A Delsarte–Yudin test of the axes through a cyclic code of length 23 and dimension 11 over GF(2) as a ground state of 1/r⁴ on ℝP²²

N = 2048 undirected axes in ℝ²³ act as classical particles. Two at an angle θ have the distance r = sin θ. The energy E sums 1/r⁴ over all 2096128 pairs, and E₀ is its minimum. The candidate is the axes through the sequences of length 23 over GF(2) that obey the linear recurrence with characteristic polynomial z¹¹ + z¹⁰ + z⁶ + z⁵ + z⁴ + z² + 1, with each symbol replaced by ±1 and the whole vector normalized.

Bounds are rounded outwards (lower ones down, upper ones up). Unlike other decimals, differences from a bound (also as percentages) use its printed value.

Words that differ in w places have the inner product 1 − (2/23)w. The code is linear, and listing it gives each word's partners as 506 at w = 8, 1288 at w = 12, 253 at w = 16. For axes these inner products are squared.

With t = cos²θ, a pair has f(t) = 1/(1 − t)². The zonal polynomials of ℝP²² are P₁ = (23t − 1)/22, P₂ = (225t² − 50t + 1)/176, P₃ = (8091t³ − 3915t² + 405t − 5)/4576, P₄ = (49445t⁴ − 39556t³ + 8990t² − 580t + 5)/18304, P₅ = (164021t⁵ − 189255t⁴ + 71610t³ − 10230t² + 465t − 3)/36608, … Decimals are calculated from unrounded values, and then rounded.
t | partners n | f | P₁ | P₂ | P₃ | P₄ | P₅
1/529 | 1288 | 279841/278784 | −1/23 | 1441/279841 | −0.00092840 | 0.00021500 | −5.8923×10⁻⁵
49/529 | 506 | 279841/230400 | 13/253 | −0.0096643 | 0.0011701 | 3.3459×10⁻⁵ | −9.8418×10⁻⁵
81/529 | 253 | 279841/200704 | 29/253 | −0.0078450 | −0.0012521 | 0.00066330 | −0.00013103
So E/N = ½ Σ n f = 1130.111. The candidate's structure factors S_k = 1 + Σ n P_k are S₁ = 0, S₂ = 9216/12167, S₃ = 0.079499, S₄ = 1.4617, S₅ = 0.84116, so it's a 1-design. Any configuration's S_k are sums of squares, and for h = Σ c_k P_k,
2E/N = 2048c₀ − h(1) + Σ n (f − h) + Σ_(k≥1) c_k S_k.
A bound needs h ≤ f and c₁, c₂, … ≥ 0.

Interpolating f at its own 1/529, 1/529, 49/529, 49/529, 81/529, 81/529 gives Newton coefficients 279841/278784, 2.011385, 3.435907, 5.130308, 7.757802, 11.16771, and h = 1.108221 + 2.903159 P₁ + 5.293365 P₂ + 7.167452 P₃ + 6.227518 P₄ + 2.492531 P₅. It proves E₀/N ≥ 1122.22, and misses the candidate by (c₂S₂ + c₃S₃ + c₄S₄ + c₅S₅)/2 ≈ 7.89.

In an ideal 2-design, the 2047 partners would have Σt = 2025/23, Σt² = 5569/575. Radau quadrature puts them at 0 and the root of 50625t − 5569, that is at 0, 0.11, with weights 1246.64, 800.36. Let h touch f nearby. The divided differences of f at 0, 1/9, 1/9 are
order 0: 1, 81/64, 81/64
order 1: 153/64, 729/256
order 2: 1053/256
Newton's products expand as
t = 1/23 + (22/23) P₁
t(t − 1/9) = 2/5175 + (22/207) P₁ + (176/225) P₂
So h = 81367/73600 + (8019/2944) P₁ + (1287/400) P₂. The slack f − h = (81/256)t(t − 1/9)²(17 − 13t)/(1 − t)² is nonnegative on [0, 1). Hence E₀/N ≥ (2048c₀ − h(1))/2 = (2048 × 81367/73600 − 451/64)/2, and
1128.53 ≤ E₀/N ≤ 1130.12.

These bounds differ by 1.59, which is 37% of the 4.27 saved over random positions. Of the slack, 5.0% comes from t = 1/529, 3.1% from t = 49/529, 14.4% from t = 81/529 and 77.5% from S₂.

Lower degrees give 1117 (degree 1, contacts at 0.043).